Three-index inequalities that P, Q and G leave violated

Example 1: the molecule C₂H₄OS (SMILES C1CSO1), in the valence orbitals of 6-31G

The molecule C₂H₄OS (SMILES C1CSO1, with its heavy atoms numbered from the left). Its nuclei are fixed at these points, in Å:
C1 −0.151 −1.271 0
C2 1.114 −0.419 0
S 0.016 1.046 0
O −1.118 −0.228 0
H5 −0.27 −1.896 0.892
H6 −0.27 −1.896 −0.892
H7 1.726 −0.487 −0.895
H8 1.726 −0.487 0.895
We keep 24 electrons in 20 localized RHF/6-31G valence orbitals, freeze 16 core electrons and leave out everything beyond the span of the intrinsic atomic orbitals (built on a minimal ANO-RCC basis). Filled in Hartree–Fock: 1 = σ(C1–C2), 2 = σ(C1–O), 3 = σ(C1–H5), 4 = σ(C1–H6), 5 = σ(C2–S), 6 = σ(C2–H7), 7 = σ(C2–H8), 8 = s(S), 9 = p(S), 10 = σ(S–O), 11 = sp(O), 12 = p(O). Empty: 13 = σ*(C1–C2), 14 = σ*(C1–O), 15 = σ*(C1–H5), 16 = σ*(C1–H6), 17 = σ*(C2–S), 18 = σ*(C2–H7), 19 = σ*(C2–H8), 20 = σ*(S–O).

H is the Hamiltonian in these orbitals, defined by its integrals rounded to doubles, and E₀ is its lowest singlet energy, in this finite basis and not the continuum. Energies are in millihartree, measured from the Hartree–Fock energy, rounded to −550.24664 hartree. Hartree–Fock means the solution that our iterations reach, which need not be the lowest. Bounds are proved, rounding errors included, and other numbers are only computed. The bounds are rounded outwards, and the windows between them come from the printed numbers. A solve can stop short of its optimum, usually by under 0.1 millihartree, so two solves of the same program can differ slightly.

A lower bound L comes from a semidefinite program that writes H − L as a sum of squares, plus terms that vanish at this electron number and spin. The P, Q and G conditions supply the squares O†O in which O is a sum of terms a_p a_q (P), of terms a†_p a†_q (Q), or of terms a†_p a_q and a constant (G). The T2′ condition supplies (C + u)†(C + u) + (C + v)(C + v)†, whose three-body parts cancel. Here C is a sum of cubic terms a†_p a_q a_r, and u and v are sums of single annihilators. The T1 condition supplies C†C + CC† with C a sum of terms a_p a_q a_r. For a singlet, T1 and T2′ each split by the spin of C, into a doublet and a quartet part. The quartet part of T2′ has no u or v, so it is plain T2. The dual program minimizes the energy over one- and two-electron density matrices that give the vanishing terms a zero mean and no allowed square a negative one. No real state need have these relaxed density matrices. A square's mean is a quadratic form in its coefficients, so each condition says that this form's matrix has no negative eigenvalue. To write it, we normal-order the terms with respect to Hartree–Fock, and count distinct products of spin-orbital operators as orthonormal.

An upper bound comes from a trial state, for which we try two or more choices of orbitals and starting point, suggested by a rough solve with the whole T2′ doublet, and keep the most promising. Apart from the bound, we compute the state's second-order perturbation correction, from a random sample of its terms if there are too many to sum.

A selected-CI trial state of about 500,000 determinants in localized orbitals gives E₀ ≤ −202.7, and second-order perturbation theory would lower its energy by 0.47. P, Q and G give E₀ ≥ −271.0, so the window between the bounds is 68.3 wide.

We show by hand that no state has the relaxed density matrices of P, Q and G. Any C that is cubic in creators and annihilators has {C†, C} = C†C + CC† ≥ 0, and this anticommutator is at most a two-electron operator. To find short C that violate it, we take the terms that weigh most in the lowest eigenvectors of the T1 and T2 matrices, up to 900 for each spin and symmetry, and run a beam search over sums of up to four of them. Here are a few, picked for both violation and variety, with their coefficients rounded to integers. Spin orbitals are written as an orbital's number and a spin, n is a†a, and means are in thousandths. Everything is real, so ⟨{B†, A}⟩ = ⟨{A†, B}⟩.

Inequality 1 is of type T1, on 2 = σ(C1–O), 3 = σ(C1–H5), 14 = σ*(C1–O) and 15 = σ*(C1–H5).
Let A = a15↑ a3↑ a14↓ and B = a15↑ a2↑ a15↓.
{A†, A} = 1 − n3↑ − n15↑ − n14↓ + n3↑ n15↑ + n3↑ n14↓ + n14↓ n15↑
{B†, B} = 1 − n2↑ − n15↑ − n15↓ + n2↑ n15↑ + n2↑ n15↓ + n15↑ n15↓
{A†, B} = a†3↑ a†14↓ a15↓ a2↑
operator | trial state | relaxed
n3↑ | 988.17 | 983.52
n15↑ | 12.01 | 16.51
n14↓ | 16.96 | 23.57
n3↑ n15↑ | 1.79 | 0.83
n3↑ n14↓ | 16.13 | 14.93
n14↓ n15↑ | 0.95 | 7.82
a†3↑ a†14↓ a15↓ a2↑ | −2.32 | −3.80
n2↑ | 985.36 | 980.70
n15↓ | 12.01 | 16.51
n2↑ n15↑ | 11.46 | 11.19
n2↑ n15↓ | 11.33 | 10.82
n15↑ n15↓ | 9.15 | 14.73
At the relaxed density matrices:
⟨{A†, A}⟩ = 1000 − 983.52 − 16.51 − 23.57 + 0.83 + 14.93 + 7.82 = −0.02
⟨{B†, B}⟩ = 1000 − 980.70 − 16.51 − 16.51 + 11.19 + 10.82 + 14.73 = 23.02
⟨{A†, B}⟩ = −3.80
Take C = 5A + B. Then ⟨{C†, C}⟩ = −25·0.02 + 23.02 − 10·3.80 = −15.48.
That is negative, where the trial state gives 42.61. Imposing T1 on these triples of orbitals, with every choice of spins, raises the lower bound by 0.02.

Inequality 2 is of type T2, on 1 = σ(C1–C2), 5 = σ(C2–S), 13 = σ*(C1–C2) and 17 = σ*(C2–S).
Let A = a†1↓ a13↑ a1↑ and B = a†5↓ a17↑ a1↑.
{A†, A} = n1↓ + n1↑ n13↑ − n1↑ n1↓ − n1↓ n13↑
{B†, B} = n5↓ + n1↑ n17↑ − n1↑ n5↓ − n5↓ n17↑
{A†, B} = −a†13↑ a†5↓ a1↓ a17↑
operator | trial state | relaxed
n1↓ | 986.03 | 979.89
n1↑ n13↑ | 3.07 | 2.00
n1↑ n1↓ | 979.60 | 974.93
n1↓ n13↑ | 6.13 | 6.29
a†13↑ a†5↓ a1↓ a17↑ | 3.15 | 5.19
n5↓ | 982.54 | 977.14
n1↑ n17↑ | 19.24 | 19.57
n1↑ n5↓ | 970.08 | 964.65
n5↓ n17↑ | 8.09 | 11.59
At the relaxed density matrices:
⟨{A†, A}⟩ = 979.89 + 2.00 − 974.93 − 6.29 = 0.67
⟨{B†, B}⟩ = 977.14 + 19.57 − 964.65 − 11.59 = 20.47
⟨{A†, B}⟩ = −5.19
Take C = 4A + B. Then ⟨{C†, C}⟩ = 16·0.67 + 20.47 − 8·5.19 = −10.33.
That is negative, where the trial state gives 52.33. Imposing T2′ on these triples of orbitals, with every choice of spins and any u and v, raises the lower bound by 0.02.

Inequality 3 is of type T1, on 3 = σ(C1–H5), 4 = σ(C1–H6), 15 = σ*(C1–H5) and 16 = σ*(C1–H6).
Let A = a15↑ a4↑ a3↑ and B = a16↑ a4↑ a3↑.
{A†, A} = 1 − n3↑ − n4↑ − n15↑ + n3↑ n4↑ + n3↑ n15↑ + n4↑ n15↑
{B†, B} = 1 − n3↑ − n4↑ − n16↑ + n3↑ n4↑ + n3↑ n16↑ + n4↑ n16↑
{A†, B} = −a†15↑ a16↑ + n3↑ a†15↑ a16↑ + n4↑ a†15↑ a16↑
operator | trial state | relaxed
n3↑ | 988.17 | 983.52
n4↑ | 988.17 | 983.52
n15↑ | 12.01 | 16.51
n3↑ n4↑ | 976.55 | 973.69
n3↑ n15↑ | 1.79 | 0.83
n4↑ n15↑ | 11.40 | 10.11
a†15↑ a16↑ | −0.72 | −0.23
n3↑ a†15↑ a16↑ | −0.65 | −0.89
n4↑ a†15↑ a16↑ | −0.65 | −0.89
n16↑ | 12.01 | 16.51
n3↑ n16↑ | 11.40 | 10.11
n4↑ n16↑ | 1.79 | 0.83
At the relaxed density matrices:
⟨{A†, A}⟩ = 1000 − 983.52 − 983.52 − 16.51 + 973.69 + 0.83 + 10.11 = 1.08
⟨{B†, B}⟩ = 1000 − 983.52 − 983.52 − 16.51 + 973.69 + 10.11 + 0.83 = 1.08
⟨{A†, B}⟩ = 0.23 − 0.89 − 0.89 = −1.55
Take C = A + B. Then ⟨{C†, C}⟩ = 1.08 + 1.08 − 2·1.55 = −0.94.
That is negative, where the trial state gives 1.62. Imposing T1 on these triples of orbitals, with every choice of spins, raises the lower bound by 0.01.

Inequality 4 is of type T2, on 1 = σ(C1–C2), 2 = σ(C1–O), 3 = σ(C1–H5), 14 = σ*(C1–O) and 15 = σ*(C1–H5).
Let A = a†2↑ a15↑ a3↑, B = a†1↑ a15↑ a3↑ and D = a†14↓ a15↓ a15↑.
{A†, A} = n2↑ − n2↑ n3↑ − n2↑ n15↑ + n3↑ n15↑
{B†, B} = n1↑ − n1↑ n3↑ − n1↑ n15↑ + n3↑ n15↑
{D†, D} = n14↓ − n14↓ n15↑ + n15↑ n15↓ − n14↓ n15↓
{A†, B} = a†1↑ a2↑ − n3↑ a†1↑ a2↑ − n15↑ a†1↑ a2↑
{A†, D} = −a†3↑ a†14↓ a15↓ a2↑
{B†, D} = −a†3↑ a†14↓ a15↓ a1↑
operator | trial state | relaxed
n2↑ | 985.36 | 980.70
n2↑ n3↑ | 973.75 | 970.11
n2↑ n15↑ | 11.46 | 11.19
n3↑ n15↑ | 1.79 | 0.83
a†1↑ a2↑ | 1.94 | 1.95
n3↑ a†1↑ a2↑ | 1.93 | 2.00
n15↑ a†1↑ a2↑ | −0.04 | −0.84
a†3↑ a†14↓ a15↓ a2↑ | −2.32 | −3.80
n1↑ | 986.03 | 979.89
n1↑ n3↑ | 974.46 | 970.69
n1↑ n15↑ | 11.39 | 9.39
a†3↑ a†14↓ a15↓ a1↑ | 0.27 | 1.06
n14↓ | 16.96 | 23.57
n14↓ n15↑ | 0.95 | 7.82
n15↑ n15↓ | 9.15 | 14.73
n14↓ n15↓ | 0.38 | 7.25
At the relaxed density matrices:
⟨{A†, A}⟩ = 980.70 − 970.11 − 11.19 + 0.83 = 0.23
⟨{B†, B}⟩ = 979.89 − 970.69 − 9.39 + 0.83 = 0.64
⟨{D†, D}⟩ = 23.57 − 7.82 + 14.73 − 7.25 = 23.23
⟨{A†, B}⟩ = 1.95 − 2.00 + 0.84 = 0.79
⟨{A†, D}⟩ = 3.80
⟨{B†, D}⟩ = −1.06
Take C = 4A − 2B − D. Then ⟨{C†, C}⟩ = 16·0.23 + 4·0.64 + 23.23 − 16·0.79 − 8·3.80 − 4·1.06 = −17.81.
That is negative, where the trial state gives 43.26. Imposing T2′ on these triples of orbitals, with every choice of spins and any u and v, raises the lower bound by 0.04.

Inequality 5 is of type T1, on 1 = σ(C1–C2), 3 = σ(C1–H5), 4 = σ(C1–H6), 14 = σ*(C1–O) and 16 = σ*(C1–H6).
Let A = a16↑ a4↑ a14↓, B = a14↑ a4↑ a16↓, D = a4↑ a1↑ a3↓ and F = a4↑ a3↑ a1↓.
{A†, A} = 1 − n4↑ − n16↑ − n14↓ + n4↑ n16↑ + n4↑ n14↓ + n14↓ n16↑
{B†, B} = 1 − n4↑ − n14↑ − n16↓ + n4↑ n14↑ + n4↑ n16↓ + n14↑ n16↓
{D†, D} = 1 − n1↑ − n4↑ − n3↓ + n1↑ n4↑ + n1↑ n3↓ + n3↓ n4↑
{F†, F} = 1 − n3↑ − n4↑ − n1↓ + n3↑ n4↑ + n1↓ n3↑ + n1↓ n4↑
{A†, B} = a†16↑ a†14↓ a16↓ a14↑
{A†, D} = −a†16↑ a†14↓ a3↓ a1↑
{A†, F} = −a†16↑ a†14↓ a1↓ a3↑
{B†, D} = −a†14↑ a†16↓ a3↓ a1↑
{B†, F} = −a†14↑ a†16↓ a1↓ a3↑
{D†, F} = a†1↑ a†3↓ a1↓ a3↑
operator | trial state | relaxed
n4↑ | 988.17 | 983.52
n16↑ | 12.01 | 16.51
n14↓ | 16.96 | 23.57
n4↑ n16↑ | 1.79 | 0.83
n4↑ n14↓ | 16.13 | 14.93
n14↓ n16↑ | 0.95 | 7.82
a†16↑ a†14↓ a16↓ a14↑ | 0.57 | 0.58
a†16↑ a†14↓ a3↓ a1↑ | 5.26 | 30.42
a†16↑ a†14↓ a1↓ a3↑ | 5.20 | 29.93
n14↑ | 16.96 | 23.57
n16↓ | 12.01 | 16.51
n4↑ n14↑ | 16.13 | 15.52
n4↑ n16↓ | 2.77 | 1.61
n14↑ n16↓ | 0.95 | 7.82
a†14↑ a†16↓ a3↓ a1↑ | 5.20 | 29.93
a†14↑ a†16↓ a1↓ a3↑ | 5.26 | 30.42
n1↑ | 986.03 | 979.89
n3↓ | 988.17 | 983.52
n1↑ n4↑ | 974.46 | 970.69
n1↑ n3↓ | 975.09 | 971.14
n3↓ n4↑ | 977.22 | 973.63
a†1↑ a†3↓ a1↓ a3↑ | 0.63 | 0.45
n3↑ | 988.17 | 983.52
n1↓ | 986.03 | 979.89
n3↑ n4↑ | 976.55 | 973.69
n1↓ n3↑ | 975.09 | 971.14
n1↓ n4↑ | 975.09 | 971.14
At the relaxed density matrices:
⟨{A†, A}⟩ = 1000 − 983.52 − 16.51 − 23.57 + 0.83 + 14.93 + 7.82 = −0.02
⟨{B†, B}⟩ = 1000 − 983.52 − 23.57 − 16.51 + 15.52 + 1.61 + 7.82 = 1.35
⟨{D†, D}⟩ = 1000 − 979.89 − 983.52 − 983.52 + 970.69 + 971.14 + 973.63 = 968.53
⟨{F†, F}⟩ = 1000 − 983.52 − 983.52 − 979.89 + 973.69 + 971.14 + 971.14 = 969.04
⟨{A†, B}⟩ = 0.58
⟨{A†, D}⟩ = −30.42
⟨{A†, F}⟩ = −29.93
⟨{B†, D}⟩ = −29.93
⟨{B†, F}⟩ = −30.42
⟨{D†, F}⟩ = 0.45
Take C = 20A + 12B + D + F. Then ⟨{C†, C}⟩ = −400·0.02 + 144·1.35 + 968.53 + 969.04 + 480·0.58 − 40·30.42 − 40·29.93 − 24·29.93 − 24·30.42 + 2·0.45 = −1459.13.
That is negative, where the trial state gives 2616.42. Imposing T1 on these triples of orbitals, with every choice of spins, raises the lower bound by 0.10.

Now we try longer operators. For each condition below we find the lowest eigenvector of its whole matrix at the relaxed density matrices of P, Q and G. We rank its cubic terms by their squared coefficient times their diagonal element's height above that eigenvalue. We take the highest, with every choice of spins on the same orbitals, and impose the condition on those alone, with any u and v for T2′. The eigenvalues are those of that smaller matrix, in thousandths. A negative eigenvalue is a violation, and any above −0.05 is shown as 0.

T2 quartet:
cubic terms | lowest eigenvalue | fifth | E₀ ≥ | gain
10 | 0 | 0 | −271.0 | 0.0
30 | −2.3 | 0 | −270.5 | 0.5
100 | −5.4 | −2.4 | −268.9 | 2.1
300 | −8.8 | −7.6 | −262.1 | 8.9
1000 | −11.0 | −9.2 | −253.5 | 17.5
3800 (all) | −11.7 | −11.2 | −238.8 | 32.2

T2′ doublet:
cubic terms | lowest eigenvalue | fifth | E₀ ≥ | gain
18 | −4.5 | 0 | −270.4 | 0.6
56 | −12.5 | −1.4 | −267.8 | 3.2
161 | −21.5 | −3.7 | −262.9 | 8.1
485 | −28.4 | −8.7 | −256.2 | 14.8
1576 | −34.8 | −18.5 | −236.6 | 34.4
4318 | −38.2 | −27.4 | −213.5 | 57.5
8000 (all) | −38.8 | −32.7 | −205.2 | 65.8

Example 2: the molecule C₂H₄OS (SMILES OCC=S) with its O–C2 bond stretched to 3.25 Å, in the valence orbitals of 6-31G

The definitions and methods carry over from above, with every symbol now referring to this example.

The molecule C₂H₄OS (SMILES OCC=S, with its heavy atoms numbered from the left), with its O–C2 bond stretched from 1.39 to 3.25 Å. Its nuclei are fixed at these points, in Å:
O −2.247 −1.822 0
C2 0.933 −1.153 0
C3 1.267 0.295 0
S 0.148 1.462 0
H5 −2.727 −0.976 0
H6 1.406 −1.614 0.884
H7 1.406 −1.614 −0.884
H8 2.323 0.541 0
We keep 24 electrons in 20 localized RHF/6-31G valence orbitals, freeze 16 core electrons and leave out everything beyond the span of the intrinsic atomic orbitals (built on a minimal ANO-RCC basis). Filled in Hartree–Fock: 1 = sp(O), 2 = pz(O), 3 = σ(O–C2), 4 = σ(O–H5), 5 = σ(C2–C3), 6 = σ(C2–H6), 7 = σ(C2–H7), 8 = σ(C3–S), 9 = πz(C3–S), 10 = σ(C3–H8), 11 = s(S), 12 = p(S). Empty: 13 = σ*(O–C2), 14 = σ*(O–H5), 15 = σ*(C2–C3), 16 = σ*(C2–H6), 17 = σ*(C2–H7), 18 = σ*(C3–S), 19 = πz*(C3–S), 20 = σ*(C3–H8).

Energies are in millihartree, measured from the Hartree–Fock energy, rounded to −550.01494 hartree.

A selected-CI trial state of about 1 million determinants in localized orbitals gives E₀ ≤ −344.5, and second-order perturbation theory would lower its energy by 0.26. P, Q and G give E₀ ≥ −411.1, so the window between the bounds is 66.6 wide.

Inequality 1 is of type T2, on 9 = πz(C3–S), 13 = σ*(O–C2) and 19 = πz*(C3–S).
Let C = a†13↓ a19↑ a9↑.
{C†, C} = n13↓ + n9↑ n19↑ − n9↑ n13↓ − n13↓ n19↑
operator | trial state | relaxed
n13↓ | 338.5 | 329.2
n9↑ n19↑ | 4.9 | 12.9
n9↑ n13↓ | 323.1 | 321.2
n13↓ n19↑ | 16.3 | 29.9
At the relaxed density matrices:
⟨{C†, C}⟩ = 329.2 + 12.9 − 321.2 − 29.9 = −9.0
That is negative, where the trial state gives 4.0. Imposing T2′ on this triple of orbitals, with every choice of spins and any u and v, raises the lower bound by 0.07.

Inequality 2 is of type T1, on 1 = sp(O), 3 = σ(O–C2), 4 = σ(O–H5) and 14 = σ*(O–H5).
Let A = a14↑ a4↑ a3↑ and B = a14↑ a3↑ a1↑.
{A†, A} = 1 − n3↑ − n4↑ − n14↑ + n3↑ n4↑ + n3↑ n14↑ + n4↑ n14↑
{B†, B} = 1 − n1↑ − n3↑ − n14↑ + n1↑ n3↑ + n1↑ n14↑ + n3↑ n14↑
{A†, B} = a†4↑ a1↑ − n3↑ a†4↑ a1↑ − n14↑ a†4↑ a1↑
operator | trial state | relaxed
n3↑ | 643.5 | 664.7
n4↑ | 988.3 | 986.3
n14↑ | 13.0 | 15.0
n3↑ n4↑ | 635.6 | 653.8
n3↑ n14↑ | 7.9 | 6.3
n4↑ n14↑ | 2.2 | 2.2
a†4↑ a1↑ | 4.1 | 5.1
n3↑ a†4↑ a1↑ | 2.9 | 4.1
n14↑ a†4↑ a1↑ | 3.2 | 3.7
n1↑ | 996.5 | 995.5
n1↑ n3↑ | 640.5 | 660.6
n1↑ n14↑ | 11.7 | 13.3
At the relaxed density matrices:
⟨{A†, A}⟩ = 1000 − 664.7 − 986.3 − 15.0 + 653.8 + 6.3 + 2.2 = −3.7
⟨{B†, B}⟩ = 1000 − 995.5 − 664.7 − 15.0 + 660.6 + 13.3 + 6.3 = 5.0
⟨{A†, B}⟩ = 5.1 − 4.1 − 3.7 = −2.7
Take C = 2A + B. Then ⟨{C†, C}⟩ = −4·3.7 + 5.0 − 4·2.7 = −20.6.
That is negative, where the trial state gives 2.7. Imposing T1 on these triples of orbitals, with every choice of spins, raises the lower bound by 0.18.

Inequality 3 is of type T1, on 3 = σ(O–C2), 9 = πz(C3–S), 13 = σ*(O–C2) and 19 = πz*(C3–S).
Let A = a13↑ a3↑ a13↓, B = a9↑ a3↑ a19↓ and D = a13↑ a3↑ a3↓.
{A†, A} = 1 − n3↑ − n13↑ − n13↓ + n3↑ n13↑ + n3↑ n13↓ + n13↑ n13↓
{B†, B} = 1 − n3↑ − n9↑ − n19↓ + n3↑ n9↑ + n3↑ n19↓ + n9↑ n19↓
{D†, D} = 1 − n3↑ − n13↑ − n3↓ + n3↑ n13↑ + n3↑ n3↓ + n3↓ n13↑
{A†, B} = a†13↑ a†13↓ a19↓ a9↑
{A†, D} = −a†13↓ a3↓ + n3↑ a†13↓ a3↓ + n13↑ a†13↓ a3↓
{B†, D} = a†9↑ a†19↓ a3↓ a13↑
operator | trial state | relaxed
n3↑ | 643.51 | 664.71
n13↑ | 338.54 | 329.24
n13↓ | 338.54 | 329.24
n3↑ n13↑ | 7.77 | 22.45
n3↑ n13↓ | 40.50 | 46.85
n13↑ n13↓ | 279.40 | 252.17
a†13↑ a†13↓ a19↓ a9↑ | 0.00 | 3.89
a†13↓ a3↓ | −37.94 | −34.97
n3↑ a†13↓ a3↓ | −139.89 | −124.32
n13↑ a†13↓ a3↓ | 95.67 | 81.87
n9↑ | 953.77 | 942.06
n19↓ | 48.45 | 66.56
n3↑ n9↑ | 613.53 | 608.93
n3↑ n19↓ | 31.33 | 49.12
n9↑ n19↓ | 11.53 | 19.72
a†9↑ a†19↓ a3↓ a13↑ | 0.00 | 0.34
n3↓ | 643.51 | 664.71
n3↑ n3↓ | 600.64 | 627.43
n3↓ n13↑ | 40.50 | 46.85
At the relaxed density matrices:
⟨{A†, A}⟩ = 1000 − 664.71 − 329.24 − 329.24 + 22.45 + 46.85 + 252.17 = −1.72
⟨{B†, B}⟩ = 1000 − 664.71 − 942.06 − 66.56 + 608.93 + 49.12 + 19.72 = 4.44
⟨{D†, D}⟩ = 1000 − 664.71 − 329.24 − 664.71 + 22.45 + 627.43 + 46.85 = 38.07
⟨{A†, B}⟩ = 3.89
⟨{A†, D}⟩ = 34.97 − 124.32 + 81.87 = −7.48
⟨{B†, D}⟩ = 0.34
Take C = 4A − 2B + D. Then ⟨{C†, C}⟩ = −16·1.72 + 4·4.44 + 38.07 − 16·3.89 − 8·7.48 − 4·0.34 = −95.13.
That is negative, where the trial state gives 129.03. Imposing T1 on these triples of orbitals, with every choice of spins, raises the lower bound by 0.02.

Inequality 4 is of type T2, on 3 = σ(O–C2), 9 = πz(C3–S), 13 = σ*(O–C2) and 19 = πz*(C3–S).
Let A = a†13↑ a19↑ a9↑, B = a†13↓ a19↓ a9↑ and D = a†3↓ a9↓ a19↑.
{A†, A} = n13↑ − n9↑ n13↑ + n9↑ n19↑ − n13↑ n19↑
{B†, B} = n13↓ − n9↑ n13↓ + n9↑ n19↓ − n13↓ n19↓
{D†, D} = n3↓ − n3↓ n19↑ + n9↓ n19↑ − n3↓ n9↓
{A†, B} = a†19↑ a†13↓ a19↓ a13↑
{A†, D} = −a†9↑ a†3↓ a9↓ a13↑
{B†, D} = 0
operator | trial state | relaxed
n13↑ | 338.5 | 329.2
n9↑ n13↑ | 323.0 | 314.7
n9↑ n19↑ | 4.9 | 12.9
n13↑ n19↑ | 16.3 | 20.0
a†19↑ a†13↓ a19↓ a13↑ | 0.1 | 9.9
a†9↑ a†3↓ a9↓ a13↑ | 0.1 | 8.7
n13↓ | 338.5 | 329.2
n9↑ n13↓ | 323.1 | 321.2
n9↑ n19↓ | 11.5 | 19.7
n13↓ n19↓ | 16.3 | 20.0
n3↓ | 643.5 | 664.7
n3↓ n19↑ | 31.3 | 49.1
n9↓ n19↑ | 11.5 | 19.7
n3↓ n9↓ | 613.5 | 608.9
At the relaxed density matrices:
⟨{A†, A}⟩ = 329.2 − 314.7 + 12.9 − 20.0 = 7.4
⟨{B†, B}⟩ = 329.2 − 321.2 + 19.7 − 20.0 = 7.7
⟨{D†, D}⟩ = 664.7 − 49.1 + 19.7 − 608.9 = 26.4
⟨{A†, B}⟩ = 9.9
⟨{A†, D}⟩ = −8.7
Take C = 3A − 3B + D. Then ⟨{C†, C}⟩ = 9·7.4 + 9·7.7 + 26.4 − 18·9.9 − 6·8.7 = −68.1.
That is negative, where the trial state gives 140.1. Imposing T2′ on these triples of orbitals, with every choice of spins and any u and v, raises the lower bound by 0.10.

Inequality 5 is of type T2, on 9 = πz(C3–S), 10 = σ(C3–H8), 13 = σ*(O–C2) and 19 = πz*(C3–S).
Let A = a†13↓ a9↓ a19↑, B = a†13↓ a19↓ a9↑ and D = a†10↑ a19↑ a9↑.
{A†, A} = n13↓ + n9↓ n19↑ − n13↓ n19↑ − n9↓ n13↓
{B†, B} = n13↓ − n9↑ n13↓ + n9↑ n19↓ − n13↓ n19↓
{D†, D} = n10↑ − n9↑ n10↑ + n9↑ n19↑ − n10↑ n19↑
{A†, B} = a†19↑ a†9↓ a19↓ a9↑
{A†, D} = −a†10↑ a†9↓ a13↓ a9↑
{B†, D} = a†10↑ a†19↓ a13↓ a19↑
operator | trial state | relaxed
n13↓ | 338.54 | 329.24
n9↓ n19↑ | 11.53 | 19.72
n13↓ n19↑ | 16.34 | 29.86
n9↓ n13↓ | 323.02 | 314.66
a†19↑ a†9↓ a19↓ a9↑ | 6.60 | 6.80
a†10↑ a†9↓ a13↓ a9↑ | −0.03 | 1.85
n9↑ n13↓ | 323.07 | 321.17
n9↑ n19↓ | 11.53 | 19.72
n13↓ n19↓ | 16.27 | 20.01
a†10↑ a†19↓ a13↓ a19↑ | 0.01 | 0.66
n10↑ | 987.90 | 982.80
n9↑ n10↑ | 942.39 | 931.49
n9↑ n19↑ | 4.93 | 12.91
n10↑ n19↑ | 46.79 | 57.03
At the relaxed density matrices:
⟨{A†, A}⟩ = 329.24 + 19.72 − 29.86 − 314.66 = 4.44
⟨{B†, B}⟩ = 329.24 − 321.17 + 19.72 − 20.01 = 7.78
⟨{D†, D}⟩ = 982.80 − 931.49 + 12.91 − 57.03 = 7.19
⟨{A†, B}⟩ = 6.80
⟨{A†, D}⟩ = −1.85
⟨{B†, D}⟩ = 0.66
Take C = 3A − 2B + D. Then ⟨{C†, C}⟩ = 9·4.44 + 4·7.78 + 7.19 − 12·6.80 − 6·1.85 − 4·0.66 = −17.07.
That is negative, where the trial state gives 63.90. Imposing T2′ on these triples of orbitals, with every choice of spins and any u and v, raises the lower bound by 0.07.

Now we try longer operators.

T1 doublet:
cubic terms | lowest eigenvalue | fifth | E₀ ≥ | gain
14 | −8.1 | 0 | −411.1 | 0.0
42 | −11.1 | 0 | −411.0 | 0.1
155 | −14.3 | −3.8 | −410.0 | 1.1
435 | −15.5 | −8.1 | −406.3 | 4.8
1266 | −16.0 | −12.2 | −390.0 | 21.1
2660 (all) | −16.0 | −13.4 | −380.5 | 30.6

T2′ doublet:
cubic terms | lowest eigenvalue | fifth | E₀ ≥ | gain
16 | −1.7 | 0 | −411.1 | 0.0
51 | −9.1 | 0 | −411.0 | 0.1
160 | −25.4 | −5.0 | −408.5 | 2.6
454 | −34.9 | −13.8 | −398.5 | 12.6
1459 | −44.3 | −28.4 | −367.8 | 43.3
3935 | −48.2 | −34.3 | −352.5 | 58.6
8000 (all) | −48.4 | −39.6 | −347.4 | 63.7